Lower bounds from smaller clusters, for charges (+2, +2, −2, −1, −1) of masses (2, 2, 2, 1, 1) in a plane

Five point charges move in a continuous plane, with H = Σ pᵢ²/2mᵢ + Σᵢ<ⱼ qᵢqⱼ/rᵢⱼ and ħ = 1. Particles 1 to 5 have charges +2, +2, −2, −1, −1 and masses 2, 2, 2, 1, 1. E is the bottom of the spectrum, at zero total momentum, with identical particles symmetric in space. Labels such as 13 name groups of particles. Bound E by splitting H.

Bounds are rounded outwards (lower ones down, upper ones up). Gaps, and percentages of them, come from the printed numbers.

If H is split into pieces, E is at least the sum of their ground energies. An attraction −g/r with kinetic energy νk²/2, where the momentum k is conjugate to the separation, has the ground energy −2g²/ν. An isolated pair has ν = 1/mᵢ + 1/mⱼ:
attracting pairs | g | ν | energy alone
13, 23 | 4 | 1 | −32
14, 15, 24, 25 | 2 | 1.5 | −16/3

Drop the repulsions (12, 34, 35, 45) and divide each particle's kinetic energy equally among its attractions. Rounded down, the pairs get ν₁₃ = ν₂₃ = 5/12; ν₁₄ = ν₁₅ = ν₂₄ = ν₂₅ = 2/3, so E ≥ −2[2 × 16/(5/12) + 4 × 4/(2/3)] = −201.60. Better, particle 1 gives all to 13; 2 gives all to 23; 3 gives 0.5 to 13 and 0.5 to 23; 4 gives 0.5 to 14 and 0.5 to 24; 5 gives 0.5 to 15 and 0.5 to 25. Then ν₁₃ = ν₂₃ = 0.75; ν₁₄ = ν₁₅ = ν₂₄ = ν₂₅ = 0.5, and E ≥ −2[2 × 16/0.75 + 4 × 4/0.5] ≥ −149.34.

At zero total momentum p₁ can be eliminated, and any combination Σcₙpₙ with cⱼ − cᵢ = 1 (and c₁ = 0) is conjugate to the separation of i and j. A semidefinite program picks
k₁₃ = 0.695p₂ + p₃ + 0.502p₄ + 0.502p₅, ν₁₃ = 0.871
k₁₄ = 0.227p₂ + 0.164p₃ + p₄ + 0.19p₅, ν₁₄ = 0.762
k₁₅ = 0.227p₂ + 0.164p₃ + 0.19p₄ + p₅, ν₁₅ = 0.762
k₂₃ = −0.695p₂ + 0.305p₃ − 0.193p₄ − 0.193p₅, ν₂₃ = 0.871
k₂₄ = −0.227p₂ − 0.063p₃ + 0.773p₄ − 0.036p₅, ν₂₄ = 0.762
k₂₅ = −0.227p₂ − 0.063p₃ − 0.036p₄ + 0.773p₅, ν₂₅ = 0.762
To three decimals, Σνk² is 0.998p₂² + 0.999p₃² + 1.498p₄² + 1.498p₅² + 0.998p₂·p₃ + 0.998p₂·p₄ + 0.998p₂·p₅ + 0.999p₃·p₄ + 0.999p₃·p₅ + 0.998p₄·p₅, and twice the kinetic energy is p₂² + p₃² + 1.5p₄² + 1.5p₅² + p₂·p₃ + p₂·p₄ + p₂·p₅ + p₃·p₄ + p₃·p₅ + p₄·p₅. Unrounded, the latter minus the former is positive semidefinite. So E ≥ −2[2 × 16/0.871 + 4 × 4/0.762] ≥ −115.48.

A triple can also keep part of a repulsion. Each takes a positive part of the kinetic form, which fixes its three ν (rounded here, with their shares of the isolated values; the rest of each is spent in triples that lack that pair). Its energy is at least inf (hφ)/φ for its Hamiltonian h and any φ > 0 (Barta). Here log φ is a polynomial of 255 terms in compactified distances, and Bernstein expansions verify the infimum. With optimized shares:
134 (and likewise 135, 234, 235): potential −0.58/r₁₃ − 1.32/r₁₄ + 1/r₃₄, with ν₁₃ = 0.1592 (16%), ν₁₄ = 0.6438 (43%), ν₃₄ = 0.2381 (16%). Its pair 14 alone would have −5.413, and the triple is above −5.493.
145 (and likewise 245): potential −0.4/r₁₄ − 0.4/r₁₅ + 0.5/r₄₅, with ν₁₄ = 0.1878 (13%), ν₁₅ = 0.1878 (13%), ν₄₅ = 0.0905 (4.5%). Its pair 14 alone would have −1.704, and the triple is above −1.755.
123: potential −2.84/r₁₃ − 2.84/r₂₃ + 3.68/r₁₂, with ν₁₃ = 0.6630 (66%), ν₂₃ = 0.6630 (66%), ν₁₂ = 0.2829 (28%). Its pair 13 alone would have −24.33, and the triple is above −24.677.
124 (and likewise 125): potential −0.28/r₁₄ − 0.28/r₂₄ + 0.16/r₁₂, with ν₁₄ = 0.2183 (15%), ν₂₄ = 0.2183 (15%), ν₁₂ = 0.0051 (0.51%). Its pair 14 alone would have −0.7183, and the triple is above −1.287.
So E ≥ −4 × 5.493 − 2 × 1.755 − 24.677 − 2 × 1.287 ≥ −52.74.

From above, 300 correlated Gaussians give E ≤ −44.56, in ball arithmetic. Relative to that energy:
pieces | E ≥ | gap | seconds
pairs, equal shares | −201.60 | 352% | –
pairs, tuned shares | −149.34 | 235% | –
pairs, mixed momenta | −115.48 | 159% | 0.03
triples | −52.74 | 18% | 150
Thus −52.74 ≤ E ≤ −44.56, from the row for triples. Triples close 88% of the gap that pairs leave.

The rest is uncertified. The triples' own trial energies add up to −52.01, so up to about 8.9% of their gap comes from bounding them, and the rest from the splitting. With the repulsions dropped, the best triples would give about −111. In the Gaussian state the repulsion is 20.5 (12), 14.5 (34, 35) and 2.57 (45), or 53% of the pairs' gap of 70.92. Each triple's mean in that state exceeds its bound. The last column is the loss, relative to |E|, of the best splitting without that triple and its copies.
triple | mean | excess, over all copies | loss without it
134 (×4) | −4.408 | 4.340 | 38%
145 (×2) | −1.071 | 1.368 | 5.0%
123 | −23.089 | 1.588 | 48%
124 (×2) | −0.849 | 0.876 | 1.4%

The relaxations' optimal ⟨1/r⟩, beside the Gaussian state's:
pairs | coupling | pairs' optimum | triples' optimum | Gaussians
12 | +4 | dropped | 3.5 | 5.12
13, 23 | −4 | 18.4 | 11 | 11.6
14, 15, 24, 25 | −2 | 10.5 | 5.6 | 4.26
34, 35 | +2 | dropped | 2.9 | 3.63
45 | +1 | dropped | 2.0 | 2.57